Free energy of the spin-½ XXZ model on the trilayer square lattice at T = 16

The infinite trilayer square lattice has sites A, B and C in each cell (x,y). The bonds are A–A(1,0), A–A(0,1), A–B, B–B(1,0), B–B(0,1), B–C, C–C(1,0), C–C(0,1) and their translates, where a bare letter means cell 0. Each site has Pauli matrices X, Y, Z, and H is the sum of XᵢXⱼ + YᵢYⱼ + 4 ZᵢZⱼ over bonds. Bound f = −T ln tr e^(−H/T) per site.

Bounds are rounded outwards (lower ones down, upper ones up). Gaps and their scale Δ come from the printed numbers, and Δ is rounded up.

Cover the lattice with copies of a tile of N sites. The product of their Gibbs states gives Nf ≤ −T ln tr e^(−H_tile/T) + ⟨cut bonds⟩ (Gibbs–Bogoliubov). For a lower bound, put bonds related by H's symmetries in one class, and divide each coupling in the tile by the share of its class that the tiles keep. H is then the mean of that tiling's symmetric images, and as f is concave in H, Nf is at least the scaled tile's free energy.

The tile 1 = A, 2 = B, 3 = C has these levels, with Sᶻ = ΣZᵢ/2.
Sᶻ = ±1/2: on ↑↑↓, ↑↓↑, ↓↑↑, [0, 2, 0; 2, −8, 2; 0, 2, 0] gives −4 − 2√6, 0, −4 + 2√6
Sᶻ = ±3/2: 8
The trace is 2e^(0.55619) + 2 + 2e^(−0.0562) + 2e^(−1/2) ≈ 8.5918, and the cut bonds average zero, so f ≤ −11.4709. It lacks a class of bond, and so gives no lower bound.

These are the bounds from the most compact tiles found, with times that leave out that search.
N | bonds kept | f ≥ | f ≤ | time
3 | 2 of 8 | – | −11.4709 | <0.01 s
6 | 7 of 16 | −15.8983 | −11.7729 | 0.02 s
9 | 12 of 24 | −14.8812 | −11.8732 | 0.08 s
12 | 20 of 32 | −14.0776 | −12.0956 | 2 s

Now order the sites by y, then x, then letter. Give each a shield, a few earlier sites, and let h be its bonds to earlier sites. By strong subadditivity, f is at least the mean over sites of ⟨h⟩ − T[S(site and shield) − S(shield)]. Each term alone is at least −T ln λmax(R), where R is e^(−h/T) traced over the site.
A has the earlier neighbours A(−1,0), A(0,−1), and R has eigenvalues 2.000, 2.037, 2.277 (×2). Its shield then grows by B(−1,0), B(0,−1), A(1,−1).
B has the earlier neighbours A, B(−1,0), B(0,−1), and R has eigenvalues 2.073 (×4), 2.129 (×2), 2.626 (×2). Its shield then grows by C(−1,0), B(1,−1).
C has the earlier neighbours B, C(−1,0), C(0,−1), and R has eigenvalues 2.073 (×4), 2.129 (×2), 2.626 (×2). Its shield then grows by C(1,−1), B(1,−1).
So −(16/3) ln(2.277 × 2.626 × 2.626) gives f ≥ −14.69. The Markov entropy decomposition instead minimizes that mean over density matrices that agree wherever their images under H's symmetries overlap, with shields grown to k sites. Its gap to the best tiling's f ≤ −12.0956 is given relative to Δ = 2.03, the most that the best lower bound lets f lie below −T ln 2.
k | unknown averages | f ≥ | gap/Δ | time
2 | 28 | −14.4859 | 118% | 0.2 s
3 | 41 | −13.6999 | 79% | 0.2 s
4 | 138 | −13.4014 | 64% | 0.5 s
5 | 489 | −13.1152 | 50% | 3 s

These are some uncertified averages in the density matrices that attain those bounds, with a dash where none of them holds the sites.
average | k = 2 | k = 3 | k = 5
⟨XX⟩ on A, A(1,0) | −0.035 | −0.042 | −0.057
⟨ZZ⟩ on A, A(1,0) | −0.581 | −0.521 | −0.444
⟨XX⟩ on A, B | −0.034 | −0.067 | −0.064
⟨ZZ⟩ on A, B | −0.582 | −0.417 | −0.440
⟨XX⟩ on B, B(1,0) | −0.034 | −0.041 | −0.055
⟨ZZ⟩ on B, B(1,0) | −0.582 | −0.522 | −0.455
⟨ZZ⟩ on A, B(−1,0) | 0.991 | 0.399 | 0.372
⟨ZZ⟩ on A(−1,0), A(0,−1) | 0.991 | 0.973 | 0.425
⟨ZZ⟩ on A(0,−1), B(−1,0) | – | −0.422 | −0.390

With translations as the only lattice symmetry, k = 4 gives −13.7384. For comparison, the high-temperature series −T ln 2 − 24T⁻¹ − (32/3)T⁻² − (1249/3)T⁻³ is no bound. It is set beside the bounds on f here.
T | k = 4 ≥ | tiles ≤ | series
64 | −44.827 | −44.598 | −44.741
32 | −23.163 | −22.660 | −22.954
16 | −13.402 | −12.095 | −12.734
8 | −10.951 | −7.841 | −9.525
4 | −10.899 | −7.085 | −15.944